TE gap above band 1 of a centred rectangular photonic crystal of round holes, with plane group c2mm

Light in the plane of an infinite crystal obeys −∇·(∇H/ε) = (2πν)² H, for the field perpendicular to the plane, where ν is 1 over the vacuum wavelength. The cell is spanned by perpendicular vectors of lengths 1 and 1.5, with the extra translation (1/2, 1/2). With centres in fractional coordinates, ε = 1 in a disc of radius 0.34 centred at (0, 0); and ε = 4 elsewhere. Bound max ν₁(k) and min ν₂(k) over the Brillouin zone.

Bounds, including that on |k|, are rounded outwards (lower ones down, upper ones up). So are the percentages that bound gap/midgap, which come from the printed bounds on ν.

Wave vectors are listed in the reciprocal basis, so exp(2πi G·r) is periodic for integers G = (h, j) with h + j even, and |G|² = h² + (4/9)j². The discs fill f = 2×π×0.34²/1.5 ≈ 0.4842 of the cell. So 1/ε has mean 0.6132 and Fourier coefficients 0.75 × f F S, where F = 2J₁(x)/x at x = 2π|G| × radius, and S is the mean of exp(−2πi G·r) over the centres. These are the first few, with each entry calculated from unrounded values:

G | G² | x | F | S | coefficient
(1, 1) | 13/9 | 2.57 | 0.374 | 1 | 0.1357
(0, 2) | 16/9 | 2.85 | 0.276 | 1 | 0.1003
(2, 0) | 4 | 4.27 | −0.076 | 1 | −0.0277
(1, 3) | 5 | 4.78 | −0.123 | 1 | −0.0447
(2, 2) | 52/9 | 5.13 | −0.132 | 1 | −0.0480
(0, 4) | 64/9 | 5.70 | −0.114 | 1 | −0.0414
(3, 1) | 85/9 | 6.57 | −0.041 | 1 | −0.0150

Write [g] for a function's matrix in the kept plane waves. Ritz's method, with [1/ε], gives upper bounds. By Cauchy–Schwarz, multiplication by a positive g is at least the operator that is [1/g]⁻¹ on those waves and 0 on the rest. Apply that to g = 1/ε − 1/c, with a constant c > 4. The omitted waves then decouple and see ε = c. So replacing [1/ε] by 1/c + [1/g]⁻¹ gives lower bounds, so long as each omitted wave has |k + G|² ≥ cν².

For example, at k = (1/2, 1/2) keep the two waves with |k + G|² = 13/36, the next having 1.25. The better standing wave puts 0.4842 − 0.1809 of its squared gradient in the discs, so ν₁² ≤ (13/36)×(0.3033/1 + 0.6967/4), or ν₁ ≤ 0.416. For ν = 0.331, c ≈ 11.41, and the replacement's smaller eigenvalue is 1/c + 1/(0.3033×1.0961 + 0.6967×6.1592) ≈ 0.3039, at least ν²/|k|² ≈ 0.3034. So ν₁ ≥ 0.331 there.

Symmetry and time reversal leave 1/4 of the zone, a quadrilateral with corners Γ = (0, 0), (0, 1), (13/18, 0) and (5/18, 1). There |k| ≤ 0.723, so c = (least omitted |G| − 0.723)²/0.79², rounded down, serves up to ν = 0.79. The usual inverse rule, [ε]⁻¹, is the limit c → ∞, which has no such guarantee. Where a coarse search puts the edges:

waves | next G² | c | ν₁ at (13/18, 0) | ν₂ at (1/2, 1/2) | ν₂ by the inverse rule | time
19 | 85/9 | 8.85 | [0.407, 0.439] | [0.462, 0.504] | 0.4731 | 7 ms
63 | 256/9 | 34 | [0.413, 0.424] | [0.475, 0.491] | 0.4760 | 14 ms
201 | 85 | 115 | [0.4140, 0.4196] | [0.4780, 0.4862] | 0.4782 | 80 ms
597 | 256 | 373 | [0.4142, 0.4174] | [0.4792, 0.4839] | 0.4792 | 0.95 s

With 597 waves, the symmetry points and corners have:

k | vacuum ν² | ν₁ | ν₂
Γ | 0, 13/9 (×4) | [0.000, 0.001] | [0.741, 0.750]
(1/2, 1/2) | 13/36 (×2) | [0.349, 0.352] | [0.479, 0.484]
(0, 1) | 4/9 (×2) | [0.395, 0.400] | [0.524, 0.530]
(13/18, 0) | 0.52 (×3) | [0.414, 0.418] | [0.530, 0.537]

The quadratic form is convex in k. So on a triangle, the top Ritz value in the centre's lowest state is greatest at a corner, and bounds ν₁ from above. Five triangles give ν₁ ≤ 0.4930:

corners | its ν there
Γ, (0, 1), (5/18, 1) | 0.2224, 0.4539, 0.4930
Γ, (13/36, 0), (1/2, 1/2) | 0.1362, 0.2487, 0.4214
Γ, (1/2, 1/2), (5/36, 1/2) | 0.1359, 0.4209, 0.2497
(5/36, 1/2), (1/2, 1/2), (5/18, 1) | 0.2938, 0.3916, 0.4718
(13/36, 0), (13/18, 0), (1/2, 1/2) | 0.2932, 0.4731, 0.3933

For ν₂, take the lower-bound form, replace it by its tangent in k at the centre, and add a large penalty, of rank one, on its own lowest state there. The least eigenvalue is then at most ν₂², and concave in k, so it's least at a corner. Five triangles give ν₂ ≥ 0.4092:

corners | its ν there
Γ, (0, 1), (5/18, 1) | 0.6985, 0.4551, 0.4379
Γ, (13/36, 0), (1/4, 1/4) | 0.7332, 0.6033, 0.6148
Γ, (1/2, 1/2), (5/18, 1) | 0.7027, 0.4092, 0.4196
(1/4, 1/4), (13/36, 0), (1/2, 1/2) | 0.6140, 0.6058, 0.4187
(13/36, 0), (13/18, 0), (1/2, 1/2) | 0.5898, 0.4658, 0.4368

Now bisect the worst cell repeatedly, each half keeping its parent's bound if that is better.

triangles | max ν₁ ≤ | min ν₂ ≥ | gap/midgap ≥ | time
2 + 2 | 0.5151 | 0.3212 | not proved | 0.8 s
5 + 5 | 0.4930 | 0.4092 | not proved | 2.6 s
20 + 20 | 0.4416 | 0.4560 | 3.2% | 11 s
80 + 80 | 0.4176 | 0.4786 | 13.6% | 43 s
80 + 240 | 0.4176 | 0.4792 | 13.7% | 110 s

So 0.4176 < ν < 0.4792 has no TE mode. Conversely ν₁ ≥ 0.4142 at (13/18, 0) and ν₂ ≤ 0.4839 at (1/2, 1/2), which encloses both edges and limits the ratio to 15.6%. Before rounding, the cutoff's uncertainty in those two levels makes up nearly all of the enclosures' combined width. Those two Ritz states hold 88% and 36% of their electric energy where ε = 4.

TM modes fill this gap: band 2 runs from below 0.403 at (1/2, 1/2) to above 0.644 at Γ.

With 299 waves and other sizes:

radius | max ν₁ | min ν₂
0.295 | [0.390, 0.394] | [0.432, 0.440]
0.325 | [0.404, 0.409] | [0.461, 0.470]
0.355 | [0.425, 0.432] | [0.492, 0.501]
0.385 | [0.455, 0.465] | [0.522, 0.531]

Raising ε anywhere lowers every frequency, so 0.432 < ν < 0.461 stays free of TE modes even if each radius errs independently by up to 0.015.